A sum of squares for two coupled anharmonic coordinates

(a) A particle in two dimensions has H = −∇² + V with V = 4x⁴ + x²y² + y⁴/4 − x² (ħ²/2m = 1). E₀ is its lowest energy. Enclose E₀ between a sum of squares and a Gaussian.
(b) As in (a), with V = 4x⁴ + 4x²y² + y⁴/4 − x².
(c) As in (a), with V = 4x⁴ + 9x²y² + y⁴/4 − x².

Bounds are rounded outwards (lower ones down, upper ones up). Gaps and percentages come from the rounded numbers as printed.

(a) For any real vector field W, H = ΣAᵢ†Aᵢ + U with Aᵢ = ∂ᵢ + Wᵢ and U = V + div W − |W|². So E₀ ≥ min U.

W = (2x/3, 2y/3) has div W = 4/3 and |W|² = 4x²/9 + 4y²/9, so
  U = 4x⁴ + x²y² + y⁴/4 − 13x²/9 − 4y²/9 + 4/3
    = 4(x² + y²/8 − 13/72)² + (3/16)(y² − 19/27)² + 1079/972
and E₀ ≥ 1079/972 > 1.110.

W = (4x/3, 2y/3) has div W = 2 and |W|² = 16x²/9 + 4y²/9, so
  U = 4x⁴ + x²y² + y⁴/4 − 25x²/9 − 4y²/9 + 2
    = 4(x² + y²/8 − 25/72)² + (3/16)(y² − 7/27)² + 1463/972
and E₀ ≥ 1463/972 > 1.505.

Upper bound. Let ψ² be Gaussian with variances (α, β) and mean 0, so that its kinetic energy is 1/(4α) + 1/(4β). Here ⟨V⟩ = 12α² + αβ + 3β²/4 − α. With α = 1/4 and β = 1/2, E₀ ≤ (1 + 1/2) + (3/4 + 1/8 + 3/16 − 1/4) = 37/16 < 2.313.

So 1.505 ≤ E₀ ≤ 2.313, a gap of 35% of the zero-point energy (2.31). Numerically (uncertified) E₀ ≈ 2.2426. On the same scale the lower bounds 1.110 and 1.505 miss it by 49% and 32%, and the upper by 3.0%.

(b) W = (2x/3, 2y/3) has div W = 4/3 and |W|² = 4x²/9 + 4y²/9, so
  U = 4x⁴ + 4x²y² + y⁴/4 − 13x²/9 − 4y²/9 + 4/3
    = 4(x² + y²/8 − 13/72)² + (3/16)(y² − 19/27)² + 3x²y² + 1079/972
and E₀ ≥ 1079/972 > 1.11.

W = (7x/4, y) has div W = 11/4 and |W|² = 49x²/16 + y², so
  U = 4x⁴ + 4x²y² + y⁴/4 − 65x²/16 − y² + 11/4
    = 4(x² + 7y²/32 − 65/128)² + (15/256)(y² − 19/20)² + 9x²y²/4 + 533/320
and E₀ ≥ 533/320 > 1.66.

Upper bound. Here ⟨V⟩ = 12α² + 4αβ + 3β²/4 − α. With α = 1/5 and β = 2/5, E₀ ≤ (5/4 + 5/8) + (12/25 + 8/25 + 3/25 − 1/5) = 519/200 < 2.60.

So 1.66 ≤ E₀ ≤ 2.60, a gap of 36% of the zero-point energy (2.60). Numerically (uncertified) E₀ ≈ 2.535. On the same scale the lower bounds 1.11 and 1.66 miss it by 55% and 34%, and the upper by 2.5%.

(c) W = (2x/3, 2y/3) has div W = 4/3 and |W|² = 4x²/9 + 4y²/9, so
  U = 4x⁴ + 9x²y² + y⁴/4 − 13x²/9 − 4y²/9 + 4/3
    = 4(x² + y²/8 − 13/72)² + (3/16)(y² − 19/27)² + 8x²y² + 1079/972
and E₀ ≥ 1079/972 > 1.11.

W = (5x/3, y) has div W = 8/3 and |W|² = 25x²/9 + y², so
  U = 4x⁴ + 9x²y² + y⁴/4 − 34x²/9 − y² + 8/3
    = 4(x² + 3y²/16 − 17/36)² + (7/64)(y² − 4/3)² + 15x²y²/2 + 128/81
and E₀ ≥ 128/81 > 1.58.

Upper bound. Here ⟨V⟩ = 12α² + 9αβ + 3β²/4 − α. With α = 1/6 and β = 1/3, E₀ ≤ (3/2 + 3/4) + (1/3 + 1/2 + 1/12 − 1/6) = 3.

So 1.58 ≤ E₀ ≤ 3.00, a gap of 48% of the zero-point energy (2.95). Numerically (uncertified) E₀ ≈ 2.883. On the same scale the lower bounds 1.11 and 1.58 miss it by 60% and 44%, and the upper by 4.0%.